Frustrating spins 1/2 on a 10-site fragment of the face-centred cubic lattice

All 10 sites have spin s = 1/2. H = Σ J Sᵢ·Sⱼ over 19 bonds:
J = 4 on 3–4, 4–5, 6–7, 7–8
J = 1 on 1–2, 2–3, 2–5, 3–7, 4–6, 4–8, 5–7, 6–9, 8–9, 9–10
J = x on 2–4, 3–6, 4–7, 5–8, 7–9
As x rises from 0, bound the first point x* at which the ground state's total spin changes.

Bounds are rounded outwards (lower ones down, upper ones up), and the intercepts and slopes of the states' lines are rounded up. Percentages come from the printed bounds.

Write H = A + xB. For x ≤ 0, Lieb–Mattis applies to the sublattices {1,3,5,6,8,10} and {2,4,7,9}, of spins 6×1/2 = 3 and 4×1/2 = 2, so S = 1. Let E be the lowest energy with S = 1, and F that of the other 5 sectors. Certified diagonalization (<0.1 s) gives, at x = 0:
S | multiplets | energy ≥ | slope ⟨B⟩ ≤
0 | 42 | −10.500 | 0.751
1 | 90 | −10.734 | 0.836
2 | 75 | −9.169 | 0.795
3 | 35 | −7.336 | 0.457
4 | 9 | −1.204 | 0.989
The one sector left out has energy ≥ 6.499.

Split B into solvable pieces, with S(…) summing spins:
  0.5 S₄·S(2,7) ≥ −0.5×(1/2)×(1 + 1) = −0.5; likewise S₇·S(4,9)
  0.5 S₂·S₄ ≥ −0.5×(1/2)×(1/2 + 1) = −0.375; likewise S₇·S₉
  S₃·S₆ ≥ −(1/2)×(1/2 + 1) = −0.75; likewise S₅·S₈
Pairs in several pieces get their full J: 2×0.5 = 1 on 2–4, 4–7 (and pairs equivalent by symmetry). So B ≥ −2×0.5 − 2×0.375 − 2×0.75 = −3.25. By Weyl, F ≥ −10.5 − 3.25x while E's state at x = 0 gives E ≤ −10.733 + 0.836x, so x* ≥ 0.233/4.086 ≥ 0.0570.

E and F are concave, so they lie above their chords and below their states' lines ⟨A⟩ + x⟨B⟩. The spin holds while one of E's lines is under F's chords, and has changed once one of F's lines is under E's chords. A coarse scan first finds the spin changed at x = 1, so start there.
x = 1: E ≥ −10.029 with line −10.564 + 0.536x, and F ≥ −10.076 (S = 0) with line −10.019 − 0.056x.
  −10.564 + 0.536x minus F's chord is −0.064 at 0 and 0.048 at 1, so x* ≥ 1×0.064/0.112 ≥ 0.57.
  −10.019 − 0.056x minus E's chord is 0.715 at 0 and −0.046 at 1, so x* ≤ 1×0.715/0.761 ≤ 0.94.
x = 0.8: E ≥ −10.145 with line −10.636 + 0.616x, and F ≥ −10.089 (S = 0) with line −10.23 + 0.178x.
  [0, 0.8] is safe: at worst, at 0.8, −10.143 < −10.089.
  −10.636 + 0.616x minus F's chord is −0.0542 at 0.8 and 0.056 at 1, so x* ≥ 0.8 + 0.2×0.0542/0.1102 ≥ 0.898.
  −10.019 − 0.056x minus E's chord is 0.0812 at 0.8 and −0.046 at 1, so x* ≤ 0.8 + 0.2×0.0812/0.1272 ≤ 0.928.
x = 0.95: E ≥ −10.0561 with line −10.5853 + 0.5572x, and F ≥ −10.0747 (S = 0) with line −10.0777 + 0.0033x.
  −10.5853 + 0.5572x minus F's chord is −0.05054 at 0.8 and 0.01874 at 0.95, so x* ≥ 0.8 + 0.15×0.05054/0.06928 ≥ 0.9094.
  −10.0777 + 0.0033x minus E's chord is 0.06994 at 0.8 and −0.018465 at 0.95, so x* ≤ 0.8 + 0.15×0.06994/0.088405 ≤ 0.9187.
x = 0.915: E ≥ −10.0759 with line −10.5986 + 0.5715x, and F ≥ −10.0755 (S = 0) with line −10.1166 + 0.045x.
  [0.8, 0.915] is safe: at worst, at 0.915, −10.0756 < −10.0755.
  −10.5986 + 0.5715x minus F's chord is −0.0001775 at 0.915 and 0.019025 at 0.95, so x* ≥ 0.915 + 0.035×0.0001775/0.0192025 ≥ 0.9153.
  −10.1166 + 0.045x minus E's chord is 0.000475 at 0.915 and −0.01775 at 0.95, so x* ≤ 0.915 + 0.035×0.000475/0.018225 ≤ 0.9160.

So 0.9153 ≤ x* ≤ 0.9160. The width is 0.076% of the lower end, and Weyl's bound reached 6.2% of that end. To first order in x, S = 0 would cross at (−10.5 + 10.734)/(0.836 − 0.751) ≈ 2.75. Classical spins start to cant near 1.24. Further diagonalization finds a ground state with S = 0 at x = 0.918, 1, 1.5, 2, 3, 5 and 10.